Ising model on the bcc lattice, with J₁, J₂, J₃, J₄, J₅ and h

The infinite bcc lattice consists of the integer points (x, y, z) with all three coordinates even or all odd, with metric R² = x² + y² + z². Each site has a spin σ = ±1, and H = Σ J σᵢσⱼ − Σ h σᵢ, counting each pair once, with couplings labelled by symmetry class.

class | R² | example | pairs per site
1 | 3 | (0,0,0) to (1,1,1) | 4
2 | 4 | (0,0,0) to (2,0,0) | 3
3 | 8 | (0,0,0) to (2,2,0) | 6
4 | 11 | (0,0,0) to (3,1,1) | 12
5 | 12 | (0,0,0) to (2,2,2) | 4

Bound the ground-state energy per site, E₀, for (J₁, J₂, J₃, J₄, J₅, h) = (−4, 3, −2, 2, 1, 1), (8, 7, 3, −1, −2, 56), (12, 2, 4, 1, 1, 146) and (3, 3, 1, −1, 2, 49).

With spatial averages M = ⟨σ⟩ and C = ⟨σᵢσⱼ⟩, the energy per site is E = 4J₁C₁ + 3J₂C₂ + 6J₃C₃ + 12J₄C₄ + 4J₅C₅ − hM. An inequality that holds in every state of a small cluster can be averaged over all the cluster's symmetry images. That makes it a linear constraint on these moments in any configuration, periodic or not. Below, a, b, c, … are the values on a cluster's sites, in order, and brackets give the classes of their pairs. Each step adds a constraint that the last optimum violates, and minimizes E again. The steps were picked from a wider search, with the final certificate known.

For (−4, 3, −2, 2, 1, 1), E = −M − 16C₁ + 9C₂ − 12C₃ + 24C₄ + 4C₅. Term by term, E ≥ −66 at the moments (M, C₁, C₂, C₃, C₄, C₅) = (1, 1, −1, 1, −1, −1).
On the pair a (0,0,0), b (2,0,0) [in class 2], L₁ = ⟨(1−a)(1−b)⟩ = 1 − 2M + C₂ ≥ 0. It was −2 at the last optimum; now linear programming gives E ≥ −65 at (0, 1, −1, 1, −1, −1).
On the right triangle a (−2,0,0), b (0,2,0), c (1,1,1) [bc in class 1; ab in 3; ac in 4], ⟨(a−b+c)²⟩ = 3 − 2C₁ − 2C₃ + 2C₄ ≥ 1, as the sum is odd, so L₂ = 1 − C₁ − C₃ + C₄ ≥ 0. It was −2; now E ≥ −41 at (0, 1, −1, −1, −1, −1).
On (0,0,0), (0,2,0), (3,1,1) [ab in 2; ac, bc in 4], (a+b+c)² ≥ 1 gives L₃ = 1 + C₂ + 2C₄ ≥ 0. It was −2; now E ≥ −29 at (0, 1, −1, 0, 0, −1).
On (0,0,0), (2,2,0), (0,0,2) [ac in 2; ab in 3; bc in 5], (a+b+c)² ≥ 1 gives L₄ = 1 + C₂ + C₃ + C₅ ≥ 0. It was −1; now E ≥ −25 at (0, 1, −1, 0, 0, 0).
The certificate is E + 25 = (1/2)L₁ + 16L₂ + 4L₃ + 4L₄ + (1/2)(1 + C₂), in which no term is negative. From above, a search of periodic cells suggests σ = −1 only where x + y + z ≡ 0, 1 mod 4 (4-site cell, B32 order). Per cell 8 of 16, 12 of 12, 0 of 24, 24 of 48 and 16 of 16 pairs are antiparallel, and the moments are (0, 0, −1, 1, 0, −1), so E₀ = −25.
Relative to the ordering energy (a uniformly random configuration’s energy minus this one’s), 25, the gap went 164%, 160%, 64%, 16%, 0, and dropping one constraint reopens it to 4.0% (L₁), 92% (L₂), 32% (L₃) or 16% (L₄). The simpler choice of σ = −1 only where x ≡ 0 mod 2 (2-site cell, B2 order) has moments (0, −1, 1, 1, −1, 1), so the certificate's nonzero terms are L₁ = 2, L₄ = 4 and 1 + C₂ = 2, and it lies (1/2)·2 + 4·4 + (1/2)·2 = 18 above the lower bound.

For (8, 7, 3, −1, −2, 56), E = −56M + 32C₁ + 21C₂ + 18C₃ − 12C₄ − 8C₅. With L₁ to L₄, E ≥ −105 at (1, −1, 1, −1, 1, 1).
On (0,0,0), (1,1,1) [in class 1], L₅ = ⟨(1−a)(1−b)⟩ = 1 − 2M + C₁ ≥ 0. It was −2; now E ≥ −91 at (0, −1, −1, −1, 1, 1).
On the square a (0,0,0), b (2,0,0), c (0,2,0), d (2,2,0) [ab, ac, bd, cd in 2; ad, bc in 3], ⟨(a+b+c+d−1)²⟩ = 5 − 8M + 8C₂ + 4C₃ ≥ 1, so L₆ = 1 − 2M + 2C₂ + C₃ ≥ 0. It was −2; now E ≥ −70 at (0, −1, 0, −1, 1, 1).
On the regular tetrahedron a (0,0,0), b (2,2,0), c (2,0,2), d (0,2,2) [all pairs in class 3], ⟨(a+b+c+d−1)²⟩ = 5 − 8M + 12C₃ ≥ 1, so L₇ = 1 − 2M + 3C₃ ≥ 0. It was −2; now E ≥ −65 at (0, −1, −1/3, −1/3, 1, 1).
On a (0,0,0), b (2,0,0), c (0,2,0), d (2,2,0), e (1,1,1) [ae, be, ce, de in 1; ab, ac, bd, cd in 2; ad, bc in 3], ⟨(a+b+c+d+e−2)²⟩ = 9 − 20M + 8C₁ + 8C₂ + 4C₃ ≥ 1, so L₈ = 2 − 5M + 2C₁ + 2C₂ + C₃ ≥ 0. It was −1; now E ≥ −55 at (−1/3, −1, −5/9, −5/9, 1, 1).
On a (−1,−1,−1), b (0,0,0), c (2,0,0), d (0,2,0), e (1,1,1), f (0,0,2) [ab, be, ce, de, ef in 1; bc, bd, bf in 2; cd, cf, df in 3; ac, ad, af in 4; ae in 5], ⟨(b+c+d+2e+f−a−2)²⟩ = 13 − 20M + 14C₁ + 6C₂ + 6C₃ − 6C₄ − 4C₅ ≥ 1, so L₉ = 6 − 10M + 7C₁ + 3C₂ + 3C₃ − 3C₄ − 2C₅ ≥ 0. It was −6; now E ≥ −31 at (1/2, 1/4, 0, 0, 1, −1/8).
The certificate is E + 31 = (5/2)L₆ + (1/2)L₇ + 2L₈ + 4L₉. Take σ = −1 only at (0,0,0), with periods (1,1,1), (−1,3,−1), (−1,−1,3) (4-site cell). Per cell 6 of 16, 6 of 12, 12 of 24, 18 of 48 and 0 of 16 pairs are antiparallel, and the moments are (1/2, 1/4, 0, 0, 1/4, 1), so E₀ = −31.
Relative to the ordering energy, 31, the gap went 239%, 194%, 126%, 110%, 77%, 0, and dropping one constraint reopens it to 11% (L₆), 6.5% (L₇), 5.7% (L₈) or 77% (L₉). The simpler choice of σ = −1 only where x − z ≡ 0 mod 4 (2-site cell) has moments (0, 0, −1/3, −1/3, 0, 1), so the certificate's nonzero terms are L₈ = 1 and L₉ = 2, and it lies 2·1 + 4·2 = 10 above the lower bound.

For (12, 2, 4, 1, 1, 146), E = −146M + 48C₁ + 6C₂ + 24C₃ + 12C₄ + 4C₅. With L₁ to L₉, E ≥ −964/11 at (7/11, 3/11, 3/11, 1/11, −7/11, −1).
On (0,0,0), (2,2,0) [in class 3], L₁₀ = ⟨(1−a)(1−b)⟩ = 1 − 2M + C₃ ≥ 0. It was −2/11; now E ≥ −416/5 at (3/5, 1/5, 1/5, 1/5, −3/5, −1).
On (0,0,0), (2,2,2) [in class 5], L₁₁ = ⟨(1−a)(1−b)⟩ = 1 − 2M + C₅ ≥ 0. It was −6/5; now E ≥ −79 at (1/2, 0, 1/4, 0, −5/8, 0).
On a (1,1,−1), b (2,0,0), c (0,2,0), d (1,−1,1), e (−1,1,1), f (0,0,2), g (2,2,2), add these lines, whose means follow the arrows:
  −4(a + b + c + d + e + f + g) → −28M
  ab + ac + bd + ce + df + ef → 6C₁
  ad + ae + bc + bf + bg + cf + cg + de + fg → 9C₃
  af + ag + be + cd + dg + eg → 6C₄
Over 2⁷ states the least sum is −11, so L₁₂ = 11 − 28M + 6C₁ + 9C₃ + 6C₄ ≥ 0. It was −27/4; now E ≥ −328/5 at (3/5, 1/5, 1/5, 1/5, 7/15, 1/5).
On a (0,0,0), b (0,2,0), c (2,2,0), d (1,1,1), e (0,0,2), f (2,0,2), g (2,2,2), add:
  −4(a + b + c + d + e + f + g) → −28M
  ad + bd + cd + de + df + dg → 6C₁
  ab + ae + bc + cg + ef + fg → 6C₂
  ac + af + be + bg + cf + eg → 6C₃
  ag + bf + ce → 3C₅
Over 2⁷ states the least sum is −11, so L₁₃ = 11 − 28M + 6C₁ + 6C₂ + 6C₃ + 3C₅ ≥ 0. It was −8/5; now E ≥ −64 at (5/7, 3/7, 3/7, 3/7, 3/7, 3/7).
The certificate is E + 64 = 30L₅ + L₁₁ + 2L₁₂ + L₁₃. Take σ = −1 only where 2x + z ≡ 0 mod 5 (5-site cell). Per cell 8 of 20, 4 of 15, 12 of 30, 16 of 60 and 8 of 20 pairs are antiparallel, and the moments are (3/5, 1/5, 7/15, 1/5, 7/15, 1/5), so E₀ = −64.
Relative to the ordering energy, 64, the gap went 37%, 30%, 23%, 2.5%, 0, and dropping one constraint reopens it to 42% (L₅), 2.3% (L₁₁), 23% (L₁₂) or 2.5% (L₁₃). The simpler choice of σ = −1 only where z ≡ 0 mod 4 (4-site cell) has moments (1/2, 0, 2/3, 1/3, 0, 0), so the certificate's nonzero term is L₁₃ = 3, and it lies 3 above the lower bound.

For (3, 3, 1, −1, 2, 49), E = −49M + 12C₁ + 9C₂ + 6C₃ − 12C₄ + 8C₅. With L₁ to L₁₃, E ≥ −164/5 at (3/5, 1/5, 1/5, 7/15, 1, 1/5).
On (1,3,−1), (0,0,0), (3,1,1) [ab, bc in 4; ac in 5], (a−b+c)² ≥ 1 gives L₁₄ = 1 − 2C₄ + C₅ ≥ 0. It was −4/5; now E ≥ −200/7 at (5/7, 3/7, 3/7, 3/7, 5/7, 3/7).
On a (0,0,0), b (2,0,0), c (0,2,0), d (2,2,0), e (1,1,3) [ab, ac, bd, cd in 2; ad, bc in 3; ae, be, ce, de in 4], ⟨(a+b+c+d−e−2)²⟩ = 9 − 12M + 8C₂ + 4C₃ − 8C₄ ≥ 1, so L₁₅ = 2 − 3M + 2C₂ + C₃ − 2C₄ ≥ 0. It was −2/7; now E ≥ −304/11 at (7/11, 3/11, 5/11, 3/11, 7/11, 3/11).
On a (2,0,0), b (0,2,0), c (−1,−1,1), d (1,1,1), e (2,0,2), f (0,2,2) [ad, bd, de, df in 1; ae, bf in 2; ab, cd, ef in 3; ac, bc, ce, cf in 4; af, be in 5], ⟨(a+b−c+d+e+f−3)²⟩ = 15 − 24M + 8C₁ + 4C₂ + 2C₃ − 8C₄ + 4C₅ ≥ 1, so L₁₆ = 7 − 12M + 4C₁ + 2C₂ + C₃ − 4C₄ + 2C₅ ≥ 0. It was −4/11; now E ≥ −188/7 at (5/7, 3/7, 3/7, 3/7, 4/7, 3/7).
On a (0,0,0), b (2,0,0), c (0,2,0), d (2,2,0), e (1,1,1), f (0,0,2), g (2,0,2), k (0,2,2), l (2,2,2), add:
  −6(a + b + c + d + e + f + g + k + l) → −54M
  ae + be + ce + de + ef + eg + ek + el → 8C₁
  ab + ac + af + bd + bg + cd + ck + dl + fg + fk + gl + kl → 12C₂
  ad + ag + ak + bc + bf + bl + cf + cl + dg + dk + fl + gk → 12C₃
  al + bk + cg + df → 4C₅
Over 2⁹ states the least sum is −22, so L₁₇ = 11 − 27M + 4C₁ + 6C₂ + 6C₃ + 2C₅ ≥ 0. It was −4/7; now E ≥ −80/3 at (7/9, 5/9, 5/9, 5/9, 2/3, 5/9).
The certificate is E + 80/3 = (2/3)L₅ + (1/2)L₁₀ + (7/3)L₁₁ + L₁₅ + (5/2)L₁₆ + (1/3)L₁₇. Take σ = −1 only where 4x − y + 2z ≡ 0 mod 9 (9-site cell). Per cell 8 of 36, 6 of 27, 12 of 54, 18 of 108 and 8 of 36 pairs are antiparallel, which matches the optimum, so E₀ = −80/3.
Relative to the ordering energy, 80/3, the gap went 23%, 7.1%, 3.6%, 0.71%, 0, and dropping one constraint reopens it to 0.55% (L₁₀), 3.6% (L₁₁), 0.71% (L₁₅), 3.5% (L₁₆) or 0.71% (L₁₇). Dropping just L₅ costs nothing. As C₃ = 5/9 − (32/9)L₅ + (1/3)L₁₀ − (16/9)L₁₁ − (4/3)L₁₅ + (2/3)L₁₆ + (2/9)L₁₇, any configuration within ε of E₀ has 5/9 − (16/3)ε ≤ C₃ ≤ 5/9 + (2/3)ε.

The searches whose results were kept took 0.4 s, with candidate clusters and inequalities already listed.